Bounds from concavity in the extended Hubbard model on a chain with triangles, four-rings and four sites per cell at n = 1

Spin-½ electrons move on an infinite one-dimensional lattice with sites A, B, C and D in each cell. Each cell's bonds, with the far end's cell offset in brackets, are of four types:
  α: A–B
  β: A–C, B–C
  γ: A–D, B–D
  δ: A–D(1), D–B(1)
Coordination numbers are 4 for A, B and D, and 2 for C.

  H = Σ_bonds [−t T_ij + V q_i q_j] + Σ_sites (U/2) q_i²,

with T_ij = Σ_σ (c†_iσ c_jσ + h.c.) and q_i = n_i − 1. Here t = 1, V = 3 and U = 12. There is n = 1 electron per site, and e is the ground-state energy per site. What do energy bounds at other values of U prove about w = ⟨∂H/∂U⟩ per site, in any ground state at U = 12?

Bounds on e and w are rounded outwards (lower ones down, upper ones up). Gaps come from the printed numbers.

Here w = 0.25⟨q_i² on A and B⟩ + 0.125⟨q_i² on C⟩ + 0.125⟨q_i² on D⟩, averaged over equivalent terms. The ground state at U = 12 is a trial state at any other U, so e(U) ≤ e(12) + (U − 12)w. A lower bound at a larger U therefore limits w from below, and one at a smaller U from above.

Lower bounds come from Anderson's argument. In a symmetry-averaged state equivalent terms have equal means, so one cell of H − μ Σ q_i has the same mean as any cluster operator h with the same total coefficient for each type of term. That mean is at least the lowest level of h over all particle numbers, or the sum of these if several clusters share h. The equivalent sites are A ~ B. The coefficients are optimized on the sites A0 B0 C0 D0 (I) and A0 B0 D0 B1 (II), and then on A0 B0 C0 D0 A1 B1 C1 D1, there with T_ij and S_i·S_j allowed on further pairs (S_i the spin at i), in 6 s a point. Sites are named by position, so B1 is site B of cell 1. Upper bounds are from matrix-product states of bond dimension up to 56. The gap between the two is given relative to the energy that the upper bound gains over uncorrelated sites, filled at random so as to minimize just the on-site terms. These have energy 0.

At U = 12, with sites numbered from 1 as listed, the coefficients on four sites, at μ = −1.37, round to
  h on I = −0.84 T_12 − 2(T_13 + T_23)/2 − 0.37(T_14 + T_24)/2 + 4.98(q_1² + q_2²)/2 + 6 q_3² − 0.03 q_4² + 2.22 q_1 q_2 + 6(q_1 q_3 + q_2 q_3)/2 + 0.42(q_1 q_4 + q_2 q_4)/2 + 0.38(q_1 + q_2)/2 + 1.37 q_3 − 0.02 q_4.
  h on II = −0.16 T_12 − 1.63(T_13 + T_23)/2 − 2 T_34 + 1.16(q_1² + q_2²)/2 + 5.86 q_4² + 6.03 q_3² + 0.78 q_1 q_2 + 5.58(q_1 q_3 + q_2 q_3)/2 + 6 q_3 q_4 + 0.29(q_1 + q_2)/2 + 2.07 q_4 + 1.39 q_3.
With 0, 1, 2, … electrons the lowest levels are about 17.86, 6.51, 0.15, −1.153, −1.150, −1.154, 1.65, 7.64, 21.32 on I; 21.66, 4.77, −2.00, −2.429, −2.432, −1.79, −0.72, 9.39, 29.16 on II. The proved minima give e ≥ [−1.1537 − 2.4322]/4 ≥ −0.897. A separate certificate, not shown, has less rounded coefficients, and its own minima over all particle numbers give −0.896.

At U = 24, the coefficients on four sites, at μ = −1.1, round to
  h on I = −0.94 T_12 − 2(T_13 + T_23)/2 − 0.85(T_14 + T_24)/2 + 12.17(q_1² + q_2²)/2 + 12 q_3² + 3.07 q_1 q_2 + 6(q_1 q_3 + q_2 q_3)/2 − 1.68(q_1 q_4 + q_2 q_4)/2 + 0.08(q_1 + q_2)/2 + 1.1 q_3 − 0.03 q_4.
  h on II = −0.06 T_12 − 1.15(T_13 + T_23)/2 − 2 T_34 + 0.4(q_1² + q_2²)/2 + 11.43 q_4² + 12 q_3² − 0.07 q_1 q_2 + 7.68(q_1 q_3 + q_2 q_3)/2 + 6 q_3 q_4 + 0.16(q_1 + q_2)/2 + 1.96 q_4 + 1.13 q_3.
The levels are about 30.41, 13.11, 3.56, −0.565, −0.557, −0.559, 4.09, 13.39, 32.71 on I; 34.19, 9.19, −0.980, −0.981, −0.979, −0.73, −0.56, 13.35, 40.69 on II. The proved minima give e ≥ [−0.5650 − 0.9815]/4 ≥ −0.387. A separate certificate with less rounded coefficients gives −0.385.

The table's other lower bounds, including all those on 8 sites, come from separate certificates that are not shown. Unless stated otherwise, what follows uses the better lower bound in each row.
U | lower bound, 4 sites | lower bound, 8 sites | upper bound | gap
0 | −4.188 | −4.043 | – | –
3 | −2.850 | −2.654 | – | –
6 | −1.836 | −1.398 | −1.173 | 19%
9 | −1.240 | −0.692 | – | –
12 | −0.896 | −0.485 | −0.385 | 26%
18 | −0.547 | −0.300 | – | –
24 | −0.385 | −0.216 | −0.177 | 22%
36 | −0.239 | −0.138 | – | –
48 | −0.172 | −0.101 | – | –

The chords from U = 12 are:
  to 0: w ≤ (−0.385 + 4.043)/12 ≤ 0.305
  to 3: w ≤ (−0.385 + 2.654)/9 ≤ 0.253
  to 6: w ≤ (−0.385 + 1.398)/6 ≤ 0.169
  to 9: w ≤ (−0.385 + 0.692)/3 ≤ 0.103
  to 18: w ≥ (−0.300 + 0.385)/6 ≥ 0.014
  to 24: w ≥ (−0.216 + 0.385)/12 ≥ 0.014
  to 36: w ≥ (−0.138 + 0.385)/24 ≥ 0.010
  to 48: w ≥ (−0.101 + 0.385)/36 ≥ 0.007
So 0.014 ≤ w ≤ 0.103, from U = 18 and 9. The trial state has 0.036 (uncertified). With four sites the range is 0.006 to 0.242.

At U = 6 the best chords go to 9 and 0: w ≥ (−0.692 + 1.173)/3 ≥ 0.160 and w ≤ (−1.173 + 4.043)/6 ≤ 0.479, against 0.436 in the trial state.
At U = 24 the best chords go to 36 and 18: w ≥ (−0.138 + 0.177)/12 ≥ 0.003 and w ≤ (−0.177 + 0.300)/6 ≤ 0.021, against 0.008 in the trial state.
Thus w falls by at least 0.139 from U = 6 to 24. Concavity also fills in the table: e(15) is at least the average of −0.485 and −0.300, so at least −0.393, and at most −0.385 + 3 × (0.103) ≤ −0.076.